Bound states of a network with two attractive vertices and two leads

The wires are AB, AG, AH, BC, BE, CD, CF, DE, FG, FH of length 1. Half-infinite leads start at B (two of them). A continuous ψ has the energy ∫ψ′² + Σαψ(vertex)², with α = −2 at B and G; α = 0 at F; α = 1 at A, C, D, E and H. Count the levels λ = −κ² below the continuum, and bound them.

Bounds on λ and κ are rounded outwards (lower ones down, upper ones up), and for the supersolution κ coth κℓ is rounded down and κ/sinh κℓ up. Percentages and factors come from the printed bounds, and are rounded up.

For given vertex values, named after the vertices, the least energy is approached with ψ linear on the wires and nearly constant on the leads:

4A² + B² + 4C² + 3D² + 3E² + 3F² + 3H² − 2AB − 2AG − 2AH − 2BC − 2BE − 2CD − 2CF − 2DE − 2FG − 2FH
= 3(D − C/3 − E/3)² + (8/3)(E − 3B/8 − C/8)² + (5/8)(B − 8A/5 − 9C/5)² + (8/5)(C − 9A/8 − 5F/8)² + 3(H − A/3 − F/3)² + (1/24)(A − 35F − 24G)² − 49(F + 36G/49)² + (120/49)G².

With one negative square, there is exactly one negative level.

Cutting every wire at its midpoint lowers all levels, and forcing ψ = 0 at a vertex's neighbours raises the lowest. Either way, each attractive vertex is left at the centre of a star, whose κ solves one equation.

vertex | cut star | pinned star
B | κ[2 + 3 tanh(κ/2)] = 2, κ ≤ 0.673 | unbound: Σ1/ℓ = 3 ≥ 2
G | κ[2 tanh(κ/2)] = 2, κ ≤ 1.544 | unbound: Σ1/ℓ = 2 ≥ 2

So λ₁ ≥ −2.39. No pinned star binds, though the network does.

For given vertex values, the least energy plus κ²∫ψ² is a quadratic form. Its matrix Q has the diagonal α + κ×(leads) + Σκ coth κℓ and the off-diagonals −κ/sinh κℓ. At κ = 0.86, (κ coth κℓ, κ/sinh κℓ) is (1.235, 0.887) for ℓ = 1. Rounded down and applied to (24, 10, 9, 4, 4, 30, 102, 14), Q gives

A: 4.705×24 − 0.887×(10 + 102 + 14) = 1.158
B: 3.425×10 − 0.887×(24 + 9 + 4) = 1.431
C: 4.705×9 − 0.887×(10 + 4 + 30) = 3.317
D: 3.470×4 − 0.887×(9 + 4) = 2.349
E: 3.470×4 − 0.887×(10 + 4) = 1.462
F: 3.705×30 − 0.887×(9 + 102 + 14) = 0.275
G: 0.470×102 − 0.887×(24 + 30) = 0.042
H: 3.470×14 − 0.887×(24 + 30) = 0.682

Such a positive vector with no negative row (a supersolution) makes Q positive semidefinite, so λ₁ ≥ −0.7396. In general Q has one negative pivot for each level below −κ². Take the pivots from A to H.

At κ = 0.854 they are 4.70, 3.24, 4.45, 3.29, 2.94, 3.51, 0.055, 0.034, and at 0.853 the negative one is H's −0.057, so −0.7294 ≤ λ₁ ≤ −0.7276.

Against that upper bound, κ² of the deepest cut star overstates the binding energy by at most a factor of 3.3, and the supersolution, with κ set just above the numerical ground state's, overstates it by at most 1.7%.

With R the inverse of the zero-energy form's matrix, changing one α by −1/Rᵥᵥ makes that form singular, and a level passes through zero.

vertex | α | Rᵥᵥ | the count becomes
A | 1 | 1/5 | 2 for α < −4
B | −2 | 39/8 | 2 for α < −86/39 ≈ −2.21
C | 1 | 27/40 | 2 for α < −13/27 ≈ −0.481
D | 1 | 27/40 | 2 for α < −13/27 ≈ −0.481
E | 1 | 6/5 | 2 for α < 1/6 ≈ 0.167
F | 0 | 1/5 | 2 for α < −5
G | −2 | 49/120 | 2 for α < −218/49 ≈ −4.45
H | 1 | 1/3 | 2 for α < −2